Mean-field theory and entanglement in the transverse-field Ising model on a star with four arms

Each site has a spin ½ with Pauli matrices X, Y, Z, and a string is a product of these. Is the lowest energy of a product of single-site states also a lower bound on the lowest eigenvalue E₀?
  (a) H = −3Z₁Z₂ − 4Z₁Z₃ − 4Z₁Z₄ − 4Z₁Z₅ − 4X₁ − 4X₂ − 4X₃ − 4X₄ − 4X₅
  (b) H = 4Z₁Z₂ + Z₁Z₃ + 4Z₁Z₄ + 4Z₁Z₅ − 2X₁ − 5X₂ − 2X₃ − 5X₄ − 5X₅

Bounds are rounded outwards (lower ones down, upper ones up). Percentages come from the rounded numbers as printed.

(a) Such a product, with Bloch vectors (xᵢ, yᵢ, zᵢ), has the energy E = −3z₁z₂ − 4z₁z₃ − 4z₁z₄ − 4z₁z₅ − 4x₁ − 4x₂ − 4x₃ − 4x₄ − 4x₅. Each vector has length at most 1, so with one Lagrange multiplier for each site,
  L = 11(x₁² + z₁²) + 5(x₂² + z₂²) + 6(x₃² + z₃²) + 6(x₄² + z₄²) + 6(x₅² + z₅²) ≤ 34,
and completing the squares gives
  2E + L + 696/55 = (2/3)(3x₃ − 2)² + (2/3)(3x₄ − 2)² + (2/3)(3x₅ − 2)² + (2/3)(−2z₁ + 3z₃)² + (2/3)(−2z₁ + 3z₄)² + (2/3)(−2z₁ + 3z₅)² + 3(z₁ − z₂)² + 2z₂² + (1/5)(5x₂ − 4)² + (1/11)(11x₁ − 4)².
So every product of single-site states, and every mixture of them, has E ≥ −(34 + 696/55)/2 = −1283/55 ≥ −23.3273.

Now allow entanglement, and start from the state with X₁ = X₂ = X₃ = X₄ = X₅ = 1. With c = cos θ and s = sin θ, U = exp(iθG/2) has U†PU = cP + i·sPG if P anticommutes with G. Apply U in turn for
  G = Y₁Z₅, c₁ = 15/17, s₁ = 8/17
  G = Z₁Y₄, c₂ = 15/17, s₂ = 8/17
  G = Z₁Y₃, c₃ = 15/17, s₃ = 8/17
  G = Z₁Y₂, c₄ = 12/13, s₄ = 5/13
Only products of the fixed strings have nonzero means in the starting state, so ⟨Z₁Z₂⟩ = s₄ = 5/13, ⟨Z₁Z₃⟩ = s₃ = 8/17, ⟨Z₁Z₄⟩ = s₂ = 8/17, ⟨Z₁Z₅⟩ = s₁ = 8/17, ⟨X₁⟩ = c₁c₂c₃c₄ = 40500/63869, ⟨X₂⟩ = c₄ = 12/13, ⟨X₃⟩ = c₃ = 15/17, ⟨X₄⟩ = c₂ = 15/17, ⟨X₅⟩ = c₁ = 15/17. This gives ⟨H⟩ = −3·(5/13) − 4·(8/17) − 4·(8/17) − 4·(8/17) − 4·(40500/63869) − 4·(12/13) − 4·(15/17) − 4·(15/17) − 4·(15/17) ≤ −23.6178. That is 1.2% deeper than the bound on products. So mean-field theory gives no lower bound, and every ground state is entangled.

On any set of mutually anticommuting strings P, Σ⟨P⟩² ≤ 1, because the operator Σ⟨P⟩P has the mean Σ⟨P⟩² and squares to that same number. These inequalities can be added with weights. The weighted sets
  3 × {Z₁Z₂, X₂}
  1 × {Z₁Z₃, X₁}
  3 × {Z₁Z₃, X₃}
  1 × {Z₁Z₄, X₁}
  3 × {Z₁Z₄, X₄}
  1 × {Z₁Z₅, X₁}
  3 × {Z₁Z₅, X₅}
add up to 3⟨Z₁Z₂⟩² + 4⟨Z₁Z₃⟩² + 4⟨Z₁Z₄⟩² + 4⟨Z₁Z₅⟩² + 3⟨X₁⟩² + 3⟨X₂⟩² + 3⟨X₃⟩² + 3⟨X₄⟩² + 3⟨X₅⟩² ≤ 15. By Cauchy–Schwarz, with each squared coupling divided by its coefficient in that sum,
  ⟨H⟩² ≤ 15·(9/3 + 16/4 + 16/4 + 16/4 + 16/3 + 16/3 + 16/3 + 16/3 + 16/3) = 625,
so all states have ⟨H⟩ ≥ −25.

Hence −25 ≤ E₀ ≤ −23.6178, a gap of 5.9% of the trial energy's depth below the spectrum's mean (at 0). Numerically (uncertified) E₀ ≈ −23.8095, so the lower bound has 86% of the slack.

(b) Here E = 4z₁z₂ + z₁z₃ + 4z₁z₄ + 4z₁z₅ − 2x₁ − 5x₂ − 2x₃ − 5x₄ − 5x₅. With
  L = (25/3)(x₁² + z₁²) + (19/3)(x₂² + z₂²) + (7/3)(x₃² + z₃²) + (19/3)(x₄² + z₄²) + (19/3)(x₅² + z₅²) ≤ 89/3,
we have
  2E + L + 46671/3325 = (1/21)(7x₃ − 6)² + (1/21)(3z₁ + 7z₃)² + (1/57)(19x₂ − 15)² + (1/57)(19x₄ − 15)² + (1/57)(19x₅ − 15)² + (1/57)(12z₁ + 19z₂)² + (1/57)(12z₁ + 19z₄)² + (1/57)(12z₁ + 19z₅)² + (130/399)z₁² + (1/75)(25x₁ − 6)².
So every product of single-site states has E ≥ −(89/3 + 46671/3325)/2 ≥ −21.8516.

Now allow entanglement, and start from the state with X₁ = X₂ = X₃ = X₄ = X₅ = 1. Apply U in turn for
  G = Y₁Z₂, c₁ = 15/17, s₁ = −8/17
  G = Z₁Y₅, c₂ = 15/17, s₂ = −8/17
  G = Z₁Y₄, c₃ = 15/17, s₃ = −8/17
Then ⟨Z₁Z₂⟩ = s₁ = −8/17, ⟨Z₁Z₃⟩ = 0, ⟨Z₁Z₄⟩ = s₃ = −8/17, ⟨Z₁Z₅⟩ = s₂ = −8/17, ⟨X₁⟩ = c₁c₂c₃ = 3375/4913, ⟨X₂⟩ = c₁ = 15/17, ⟨X₃⟩ = 1, ⟨X₄⟩ = c₃ = 15/17, ⟨X₅⟩ = c₂ = 15/17. This gives ⟨H⟩ = 4·(−8/17) + 4·(−8/17) + 4·(−8/17) − 2·(3375/4913) − 5·(15/17) − 2 − 5·(15/17) − 5·(15/17) ≤ −22.2562. That is 1.9% deeper than the bound on products, so the ground state is entangled.

The weighted sets
  1 × {Z₁Z₂, X₁}
  8 × {Z₁Z₂, X₂}
  3 × {Z₁Z₃, X₃}
  1 × {Z₁Z₄, X₁}
  8 × {Z₁Z₄, X₄}
  1 × {Z₁Z₅, X₁}
  8 × {Z₁Z₅, X₅}
add up to 9⟨Z₁Z₂⟩² + 3⟨Z₁Z₃⟩² + 9⟨Z₁Z₄⟩² + 9⟨Z₁Z₅⟩² + 3⟨X₁⟩² + 8⟨X₂⟩² + 3⟨X₃⟩² + 8⟨X₄⟩² + 8⟨X₅⟩² ≤ 30. By Cauchy–Schwarz,
  ⟨H⟩² ≤ 30·(16/9 + 1/3 + 16/9 + 16/9 + 4/3 + 25/8 + 4/3 + 25/8 + 25/8) = 2125/4,
so all states have ⟨H⟩ ≥ −5√85/2 ≥ −23.0489.

Hence −23.0489 ≤ E₀ ≤ −22.2562, a gap of 3.6% of the trial energy's depth below the spectrum's mean (at 0). Numerically E₀ ≈ −22.4882, so the lower bound has 71% of the slack.